N-representability conditions along a potential curve: starting from H₆⁻ on a cubic lattice with spacing 0.85 Å

We compare three geometries.
A. H₆⁻, on the sites (0,1,0), (1,1,0), (1,1,1), (2,0,1), (2,1,1), (3,1,1) of a cubic lattice with spacing 0.85 Å.
B. H₆⁻, on the sites (0,1,0), (1,1,0), (1,1,1), (2,0,1), (2,1,1), (3,1,1) of a cubic lattice with spacing 1.25 Å.
C. H₆⁻, on the sites (0,1,0), (1,1,0), (1,1,1), (2,0,1), (2,1,1), (3,1,1) of a cubic lattice with spacing 1.85 Å.

We keep all 7 electrons, in 6 atom-centred combinations of ROHF/STO-6G orbitals of the doublet. They are 1 = s(H1), 2 = s(H2), 3 = s(H3), 4 = s(H4), 5 = s(H5), 6 = s(H6).

H = Σ h_pq E_pq + ½ Σ (pq|rs)(E_pq E_rs − δ_qr E_ps), where E_pq = a_p†a_q + b_p†b_q, and a and b annihilate up and down electrons. Our bounds are for this finite model, defined by these rounded integrals, with h_pq = h_qp, (pq|rs) = (qp|rs) = (rs|pq) and all others zero. Repulsion integrals under 5 were replaced by their mean field. All energies are in millihartree. H leaves out the nuclear repulsion, which changes with the geometry, so only the gaps can be compared between geometries. Each integral is given at A/B/C.
h11 = −1946/−1610/−1283, h22 = −2369/−1923/−1521, h33 = −2420/−1983/−1573, h44 = −2265/−1812/−1428, h55 = −2496/−2056/−1634, h66 = −1976/−1639/−1312, h12 = −300/−174/−66, h13 = −111/−46/−15, h14 = 7/3/0, h15 = 88/26/4, h16 = −18/−5/−1, h23 = −297/−163/−65, h24 = −43/−17/−4, h25 = −117/−45/−14, h26 = 16/5/1, h34 = −77/−41/−13, h35 = −338/−170/−68, h36 = 107/37/10, h45 = −296/−160/−66, h46 = −81/−41/−14, h56 = −347/−172/−68
(11|11) = 855/811/783, (11|22) = 482/384/281, (11|33) = 395/290/201, (11|44) = 238/169/116, (11|55) = 262/186/128, (11|66) = 183/131/90, (22|22) = 923/842/791, (22|33) = 488/386/281, (22|44) = 336/240/165, (22|55) = 415/295/202, (22|66) = 265/187/128, (33|33) = 933/845/791, (33|44) = 385/287/201, (33|55) = 521/395/282, (33|66) = 279/205/142, (44|44) = 859/813/784, (44|55) = 492/386/281, (44|66) = 379/285/201, (55|55) = 1018/878/799, (55|66) = 509/393/282, (66|66) = 857/812/783
(12|12) = 11/6/0, (13|13) = 5/0/0, (23|23) = 10/6/0, (25|25) = 5/0/0, (35|35) = 12/6/0, (45|45) = 11/6/0, (46|46) = 5/0/0, (56|56) = 12/7/0
(11|12) = 0/0/−6, (11|13) = −6/−5/0, (11|15) = 7/0/0, (11|23) = 9/0/0, (11|25) = −6/0/0, (11|35) = −9/0/0, (22|12) = −9/−9/−8, (22|13) = −5/0/0, (22|15) = −6/0/0, (22|23) = 9/0/−7, (33|13) = −6/−5/0, (33|15) = −6/0/0, (33|23) = 11/0/−6, (33|35) = 0/−6/−7, (33|45) = 5/0/0, (33|46) = −8/0/0, (33|56) = −15/−9/0, (44|23) = 6/0/0, (44|36) = −7/0/0, (44|45) = 20/0/−6, (44|46) = −7/−5/0, (55|12) = −10/0/0, (55|13) = −11/0/0, (55|23) = 10/0/0, (55|25) = −11/−6/0, (55|35) = 0/−6/−7, (55|36) = −9/0/0, (55|45) = −5/−9/−8, (55|56) = −13/−11/−9, (66|12) = −5/0/0, (66|26) = −6/0/0, (66|34) = −6/0/0, (66|35) = −10/−7/0, (66|36) = 5/0/0, (66|45) = 5/0/0, (66|56) = 0/−5/−6

We want one set of conditions that bounds the energy E of the lowest doublet well at all three geometries. Which are needed where? The variational 2-RDM (two-electron reduced density matrix) lower bound, or bootstrap, is a semidefinite program. Its unknowns are the one- and two-body moments (expectation values), and it minimizes ⟨H⟩ under conditions that the true state meets. The moments that it finds, the minimizer, need not be those of any state. They can be taken real, and averaged over spin rotations. For an open shell, averaging over rotations makes the program smaller but the bound weaker. We start with the sum rules ⟨N⟩ = 7, ⟨E_pq N⟩ = 7⟨E_pq⟩ and ⟨S²⟩ = ¾, and with ⟨O†O⟩ ≥ 0 for every O that removes two electrons (the P condition), adds two (Q) or moves one (G). At each step we try further conditions, going on to larger ones, up to a limit, if none gains much. We shortlist them by their results, and from that list keep the cheapest that lowers the largest gap at least two thirds as much as the best.

For orbital 1, say, n1 = E11, q1 = n1 − 1, S1 is its spin, and s1 projects on single occupation. Numbers are computed in floating point unless they are called proved. Proved bounds are rounded outwards. Unproved energies and gains can be off by 1 in their last digit, as we round them so that they add up. Working uses the printed numbers, an expectation value given without working uses the unrounded moments, and a 0 may be a small number rounded.

The upper bounds come from trial states. Their main configurations are given as the number of electrons in each orbital, with their weights rounded down.
At A, the lowest doublet eigenvector is at −9096.683, with 111112 12.9%, 112111 8.0%, 112102 7.5%, 201112 6.5%, 111121 6.1%, 202111 5.2%.
At B, the lowest doublet eigenvector is at −7234.231, with 111112 15.3%, 112111 12.0%, 111121 9.5%, 112102 7.5%, 211111 5.0%, 121111 4.9%.
At C, the lowest doublet eigenvector is at −5695.769, with 112111 22.3%, 111121 21.5%, 111112 16.8%, 121111 10.6%, 111211 7.5%, 211111 5.0%.

Step 1. P, Q and G leave gaps of 9.227, 21.329 and 47.446.

We look at A. We show a few of the moments, rounded, in units of 10⁻⁴. We mostly pick ones that differ a lot from the trial state's, or that a test below depends on.
moment | meaning | trial state | minimizer
s5 | s(H5) singly occupied | 5470 | 5737
S1·S4 | spin correlation of s(H1) and s(H4) | 77 | 126
S2·S3 | spin correlation of s(H2) and s(H3) | −996 | −1126
S4·S5 | spin correlation of s(H4) and s(H5) | −478 | −643
S4·S6 | spin correlation of s(H4) and s(H6) | 188 | 267
E32 | an electron from s(H2) to s(H3) | 4673 | 4750
E54 | an electron from s(H4) to s(H5) | 3669 | 3746
Against the trial state, the minimizer changes the terms of H that move no electrons by −19.56. Among the others, it saves most on moving an electron from s(H4) to s(H5) (−4.24), then an electron from s(H2) to s(H3) (−3.97).

We look at B. The unit is now 10⁻³.
moment | meaning | trial state | minimizer
q2 | excess electrons in s(H2) | −23 | 10
s3 | s(H3) singly occupied | 595 | 655
S1·S4 | spin correlation of s(H1) and s(H4) | 6 | 35
S4·S5 | spin correlation of s(H4) and s(H5) | −67 | −131
E54 | an electron from s(H4) to s(H5) | 352 | 392
Against the trial state, the minimizer changes the terms of H that move no electrons by −42.73. Among the others, it saves most on moving an electron from s(H4) to s(H5) (−13.06), then an electron from s(H2) to s(H3) (−5.03).

To find the numbered tests, we scan thousands of simple inequalities at the minimizer, and pick a few that it breaks, favouring short ones with a large estimated gain.

(1) X = q1 + q2 + q3, the electrons in s(H1), s(H2) and s(H3) less 3, takes integer values, so X² ≥ X.
⟨X⟩ = ⟨q1 + q2 + q3⟩ = 245 + 10 + 234 = 489
⟨X²⟩ = ⟨3 − s1 − s2 − s3 + 2 q1q2 + 2 q1q3 + 2 q2q3⟩ = 3000 − 675 − 671 − 655 + 2(−198) + 2(29) + 2(−95) = 471
⟨½X(X − 1)⟩ = ½(471) − ½(489) = −9, which is impossible. The trial state gives 22.7.

We look at C.
moment | meaning | trial state | minimizer
q1 | excess electrons in s(H1) | 85 | 173
q2 | excess electrons in s(H2) | 104 | 179
S1·S2 | spin correlation of s(H1) and s(H2) | −541 | −345
S4·S5 | spin correlation of s(H4) and s(H5) | −76 | −233
E54 | an electron from s(H4) to s(H5) | 278 | 363
Against the trial state, the minimizer changes the terms of H that move no electrons by −56.29. Among the others, it saves most on moving an electron from s(H4) to s(H5) (−13.15), then an electron from s(H2) to s(H3) (−4.49).

(2) X = q1 + q2, the electrons in s(H1) and s(H2) less 2, takes integer values, so X² ≥ X.
⟨X⟩ = ⟨q1 + q2⟩ = 173 + 179 = 352
⟨X²⟩ = ⟨2 − s1 − s2 + 2 q1q2⟩ = 2000 − 812 − 773 + 2(−83) = 249
⟨½X(X − 1)⟩ = ½(249) − ½(352) = −51.5, which is impossible. The trial state gives 5.1.

Erdahl's T1 condition is ⟨O†O + OO†⟩ ≥ 0 for any sum O of products of three annihilators. The three-body terms cancel. T2 is like T1, but for products of a creator followed by two annihilators. Braces limit O to some orbitals. Three sets in braces give the orbitals for each of O's three factors. Doublet or quartet limits O to that spin. We can ask that a few orbitals have a positive reduced density matrix, with only the electron numbers and spins that the other orbitals can complete. Its higher moments are new unknowns, shared with any other condition on those orbitals.
A condition's cost is its number of Lagrange multipliers: one for an equation or inequality, and r(r + 1)/2 for each spin block with r rows, which makes 2034 for P, Q and G. Its gain is the rise in the bound when we add it and solve again.
To search for good orbitals for a type of condition, we estimate the gains of many choices at one geometry, solve with up to three of the most promising, and list the best at that geometry. Other candidates may just take the orbitals of a numbered test. In all we solve with 16 conditions, and list 8.
condition | cost | gain at A | gain at B | gain at C | largest gap
(2) alone | 1 | 0.000 | 0.000 | 4.746 | 42.700
density matrix of {1,2} | 15 | 0.000 | 1.185 | 10.476 | 36.970
(1) for every choice of orbitals | 20 | 0.000 | 0.419 | 11.465 | 35.981
doublet T1 on {5,6}{3,4,5}{3,4,6} | 171 | 0.352 | 4.757 | 15.523 | 31.923
T1 on {1,2,3,5} | 220 | 0.926 | 4.311 | 17.673 | 29.773
T2 on {3,5,6}†{4,5}{4,6} | 276 | 0.000 | 0.000 | 0.984 | 46.462
quartet T2 on {1,2,3,5} | 300 | 0.164 | 0.583 | 1.549 | 45.897
quartet T2 on {3,4,5,6} | 300 | 0.034 | 0.838 | 1.957 | 45.489
We keep doublet T1 on {5,6}{3,4,5}{3,4,6}, and the gaps become 8.875, 16.572 and 31.923.

Step 2. The largest gap is at C.
moment | meaning | trial state | minimizer
q4 | excess electrons in s(H4) | 98 | 129
q4q6 | excess electrons in s(H4) times excess electrons in s(H6) | 3 | −40
S2·S3 | spin correlation of s(H2) and s(H3) | −113 | −238
S4·S5 | spin correlation of s(H4) and s(H5) | −76 | −231
E54 | an electron from s(H4) to s(H5) | 278 | 363

(3) X = q4 + q6, the electrons in s(H4) and s(H6) less 2, takes integer values, so X² ≥ X.
⟨X⟩ = ⟨q4 + q6⟩ = 129 + 224 = 353
⟨X²⟩ = ⟨2 − s4 − s6 + 2 q4q6⟩ = 2000 − 855 − 756 + 2(−40) = 309
⟨½X(X − 1)⟩ = ½(309) − ½(353) = −22, which is impossible. The trial state gives 18.1. Mixing in 22/40.1 ≈ 55% of the trial state would repair it, so alone it can close at most that much of the gap.

We solve with 17 conditions, and list 7.
condition | cost | gain at A | gain at B | gain at C | largest gap
(3) alone | 1 | 0.000 | 0.000 | 0.819 | 31.104
(3) for every choice of orbitals | 15 | 0.000 | 0.000 | 4.028 | 27.895
quartet T2 on {1,2,3} | 45 | 0.000 | 0.315 | 1.144 | 30.779
quartet T2 on {3,4,5,6}†{4,6}{5,6} | 78 | 0.000 | 0.083 | 0.779 | 31.144
density matrix of {1,2,3} | 104 | 0.795 | 3.825 | 18.744 | 13.179
T1 on {1,2,3,6} | 220 | 0.748 | 3.134 | 13.534 | 18.389
quartet T2 on {1,2,3,6}†{1,3,5}{2,3,5} | 300 | 0.053 | 0.496 | 1.490 | 30.433
We keep the density matrix of {1,2,3}, and the gaps become 8.080, 12.747 and 13.179.

Step 3. The largest gap is at C.
moment | meaning | trial state | minimizer
q1 | excess electrons in s(H1) | 85 | 128
q1q6 | excess electrons in s(H1) times excess electrons in s(H6) | 6 | −35
S1·S4 | spin correlation of s(H1) and s(H4) | −15 | 51
S4·S5 | spin correlation of s(H4) and s(H5) | −76 | −187
E54 | an electron from s(H4) to s(H5) | 278 | 344

(4) X = q1 + q6, the electrons in s(H1) and s(H6) less 2, takes integer values, so X² ≥ X.
⟨X⟩ = ⟨q1 + q6⟩ = 128 + 220 = 348
⟨X²⟩ = ⟨2 − s1 − s6 + 2 q1q6⟩ = 2000 − 842 − 761 + 2(−35) = 327
⟨½X(X − 1)⟩ = ½(327) − ½(348) = −10.5, which is impossible. The trial state gives 35.

We solve with 34 conditions, and list 10. From a long list like this one we also drop some at random, but never the best of all at that geometry.
condition | cost | gain at A | gain at B | gain at C | largest gap
(4) for every choice of orbitals | 15 | 0.000 | 0.000 | 0.052 | 13.127
quartet T2 on {3,4,5,6}†{4,6}{5,6} | 78 | 0.000 | 0.111 | 0.775 | 12.636
density matrix of {4,5,6} | 104 | 0.106 | 0.897 | 2.022 | 11.850
T1 on {3,4,5,6} | 220 | 0.164 | 0.201 | 0.954 | 12.546
T2 on {4,5,6}†{4,5}{4,6} | 276 | 0.000 | 0.007 | 0.428 | 12.751
T1 on {2,4,5}{3,5,6}{1,2,3,4,6} | 1602 | 3.171 | 3.861 | 3.138 | 10.041
density matrices of {2,3,5,6} and {3,4,5,6} | 1692 | 2.710 | 6.689 | 9.580 | 6.058
quartet T2 on {3,4,5,6}†{1,3,4,5,6}{2,3,4,5,6} | 1830 | 2.647 | 3.448 | 2.772 | 10.407
doublet T1 | 2485 | 4.771 | 6.799 | 4.587 | 8.592
all of T1 | 2695 | 4.791 | 6.811 | 4.595 | 8.584
We keep the density matrices of {2,3,5,6} and {3,4,5,6}, and the gaps become 5.370, 6.058 and 3.599.

Step 4. The largest gap is at B. The unit is now 10⁻⁴.
moment | meaning | trial state | minimizer
S1·S4 | spin correlation of s(H1) and s(H4) | 58 | 169
S2·S3 | spin correlation of s(H2) and s(H3) | −1151 | −1373
S4·S5 | spin correlation of s(H4) and s(H5) | −670 | −917
E32 | an electron from s(H2) to s(H3) | 4614 | 4809
E54 | an electron from s(H4) to s(H5) | 3524 | 3707

We solve with 9 conditions, and list 5.
condition | cost | gain at A | gain at B | gain at C | largest gap
density matrix of {2,3,4,5} | 846 | 0.967 | 1.820 | 1.988 | 4.403
density matrix of {1,2,3,5} | 846 | 1.107 | 1.163 | 1.405 | 4.895
quartet T2 on {2,3,4,5,6} | 1275 | 0.857 | 1.076 | 0.242 | 4.982
doublet T1 | 2485 | 2.960 | 2.953 | 1.214 | 3.105
T2 on {1,2,3,4,5}†{1,2,3,6}{1,2,3,6} | 3705 | 0.296 | 0.324 | 0.246 | 5.734
We keep doublet T1, and the gaps become 2.410, 3.105 and 2.385.

T2′ extends T2 by letting each of its two squares add its own single annihilators, on any of the same orbitals, to O.
The non-parallelity error, the largest gap less the smallest, has gone from 38.219 to 0.720. For comparison, P, Q and G would leave 3.315, 6.323 and 12.456 with all of T1 at a cost of 2695, or 0.158, 1.085 and 12.496 with all of T2′ at a cost of 30201.

For the member of the multiplet with Sz = S, which S₊ annihilates, instead of the average over rotations, P, Q and G alone would cost 5772 and leave an energy gap of 5.242 at A, 14.564 at B and 41.956 at C.

For the conditions that we kept, the Lagrange multipliers write H as a constant plus terms with nonnegative expectation values (a sum-of-squares certificate, too long to print). Rounding them and the trial states, checking in exact arithmetic and rounding the result outwards proves −9099.094 ≤ E(A) ≤ −9096.683, −7237.336 ≤ E(B) ≤ −7234.230 and −5698.154 ≤ E(C) ≤ −5695.768.
Evaluating the certificate in the trial state shows where the remaining gap at B is, rounded so as to add up: 0.320 in Q, 0.824 in G, 0.131 in the density matrix of {1,2,3}, 0.511 in the density matrices of {2,3,5,6} and {3,4,5,6} and 1.319 in doublet T1. The other conditions have under 0.001 each.